Ground-state conditions on ⟨X⟩ for the transverse-field Ising antiferromagnet on the square-octagon lattice with the diameters of its octagons, J = (1, 1, 1), h = 1.5

Spins 1/2 with Pauli matrices X, Y, Z sit on the infinite square-octagon lattice with the diameters of its octagons. Its 2D cell has four sites (A1 to A4), and A4(0,−1) is A4 shifted by (0,−1) cells. Each cell's ten bonds form three symmetry classes:
class 1, J₁ = 1: A1–A2, A1–A3, A2–A4, A3–A4 (making squares)
class 2, J₂ = 1: A1–A4(0,−1), A2–A3(1,0) (making dimers)
class 3, J₃ = 1: A1–A4(1,−1), A1–A4(−1,−1), A2–A3(1,1), A2–A3(1,−1) (diameters, making chains)
H = Σ J ZᵢZⱼ − h Σ Xᵢ counts each bond once, with h = 1.5. Bound x, the mean of ⟨X⟩ over the sites, from both sides, for every periodic state that has the least energy per site, e.

Bounds and ranges are rounded outwards (lower ends down, upper ends up). Widths and percentages come from the printed numbers.

Let z₁, z₂, z₃ be the means of ⟨ZZ⟩ over each class and x that of ⟨X⟩ over the sites. Then e = z₁ + 0.5 z₂ + z₃ − 1.5 x. A ground state is stationary, ⟨[H, O]⟩ = 0 for any local O. It is also stable, ⟨P†[H, P]⟩ ≥ 0, as no local operator P can lower its energy (Bratteli–Kishimoto–Robinson). Both conditions are linear in the state, so they survive averaging over symmetries.

Call A1 site 0 and its neighbours A2, A3, A4(0,−1), A4(1,−1), A4(−1,−1) sites 1 to 5. Then
  [H, Z₀]/2i = 1.5 Y₀
  [H, Y₀]/2i = −1.5 Z₀ − X₀Z₁ − X₀Z₂ − X₀Z₃ − X₀Z₄ − X₀Z₅
For P = aZ₀ + ibY₀, stability reads a²(1.5 x) + 2ab(1.5) + b²(1.5 x − 2z₁ − z₂ − 2z₃) ≥ 0 for all real a and b. So x > 0 and, since |⟨ZZ⟩| ≤ 1, the determinant gives 1.5 x² + 5x ≥ 1.5. That alone proves x ≥ 0.276.
Stationarity of Y₀Z₁, with equivalent strings merged, is
  −x + 1.5 ⟨Y₀Y₁⟩ − 1.5 z₁ − ⟨X₀Z₁Z₂⟩ − ⟨X₀Z₁Z₃⟩ − ⟨X₀Z₁Z₄⟩ − ⟨X₀Z₁Z₅⟩ = 0.

Any state bounds e from above. These repeat a unit along the given cell vectors, perhaps with commuting or disjoint gates on top, so that interval arithmetic can evaluate them on the infinite lattice.
optimized unit | repeated by | e ≤
eight unentangled spins | (1,0) (0,2) | −2.2969
eight spins with 20 commuting gates exp(−iθSᶻSᶻ), one a bond, in local axes | (1,0) (0,2) | −2.3029
one 16-site cluster | (2,0) (1,−2) | −2.3007
one 15-site and one 9-site cluster joined by six 4-site gates | (2,0) (0,3) | −2.3030

The matrix ⟨P†Q⟩ over any list of operators is positive semidefinite in every state. A ground state averaged over symmetries keeps its energy, so entries can be equated under translations and 8 point operations, and many vanish or coincide by spin symmetries and time reversal. Optimizing over the remaining entries, or moments, is a semidefinite program, whose dual certificate is verified in interval arithmetic. The list is centred on A1, with 1 included, and reach is the sum of an operator's sites' distances from the centre, in bonds. This positivity uses X, Y, Z to reach 3 (159); H's own bond strings to reach 4 (31); other Pauli strings on bonds to reach 1 (40). Stability uses X, Y, Z to reach 1 (18); bond strings to reach 1 (45). The equations come from those short products O of two listed operators whose commutator needs no new moment. Each row minimizes and maximizes x, and also e where no trial energy is assumed.
row | constraints | moments | equations | x | width, of the possible 2 | e | seconds for x
1 | positivity, and e at most the unentangled state's | 1110 | 0 | 0.151 to 0.607 | 23% | ≥ −2.3934 | 2
2 | positivity, and e at most the best trial state's | 1110 | 0 | 0.158 to 0.599 | 22% | ≥ −2.3934 | 2
3 | positivity and stationarity, with no trial state | 1110 | 29 | −0.870 to 0.863 | 87% | −2.3932 to 2.7289 | 2
4 | row 3, and stability for P on one site | 1110 | 29 | 0.353 to 0.863 | 26% | −2.3932 to −1.5204 | 3
5 | row 3, and stability for sums of one-site operators | 1110 | 29 | 0.354 to 0.852 | 25% | −2.3932 to −1.6518 | 3
6 | row 5, with bond strings in those sums | 1314 | 59 | 0.361 to 0.838 | 24% | −2.3920 to −1.7644 | 5
7 | row 6 without stationarity | 1314 | 0 | 0.360 to 0.855 | 25% | −2.3934 to −1.7313 | 4
8 | row 6, and e at most the best trial state's | 1314 | 59 | 0.361 to 0.478 | 5.9% | ≥ −2.3920 | 5
9 | row 8 with longer lists | 3421 | 239 | 0.361 to 0.471 | 5.5% | ≥ −2.3892 | 54

Row 9 takes other Pauli strings on bonds to reach 3 (200) for positivity and X, Y, Z to reach 2 (63) for stability. The trial energy alone (row 2) leaves a window of 0.441, stability and stationarity alone (row 6) leave 0.477, and together (row 8) they leave 0.117. With no wavefunction at all, the conditions prove e ≤ −1.7644, which is weaker than even the unentangled state.

The rows' certificates aren't printed. Row 9 gives the best lower bound on e, and a trial state the best upper one. So −2.3892 ≤ e ≤ −2.3030, which is 0.0061 to 0.0923 below the unentangled state's −2.2969. Diagonalizing 16 sites with periods (2,−2) (1,1) gives an uncertified −1.9119, which the upper bound rules out for the infinite lattice.
The result is 0.361 ≤ x ≤ 0.471, from row 9. The unentangled state has 0.392, and the best trial state has 0.407. Row 8 also bounds other symmetry-averaged means:
mean | proved range
z₁ | −0.843 to −0.545
z₂ | −0.606 to −0.053
z₃ | −0.872 to −0.705
ZZ on A1–A4 (2 steps apart) | 0.534 to 0.871
ZZ on A1–A2(−1,0) (2 steps apart) | −0.036 to 0.060
ZZ on A1–A1(0,1) (3 steps apart) | −0.602 to −0.020

At other fields, row 6 needs no trial state to give:
h | x | e | width of e's range, relative to its lower end
0.5 | 0.118 to 0.713 | −2.1478 to −0.7665 | 64%
1 | 0.238 to 0.785 | −2.2382 to −1.2805 | 43%
2 | 0.488 to 0.879 | −2.6126 to −2.2384 | 14%
2.5 | 0.619 to 0.909 | −2.9042 to −2.7118 | 6.6%
3.5 | 0.864 to 0.947 | −3.7025 to −3.6672 | 0.95%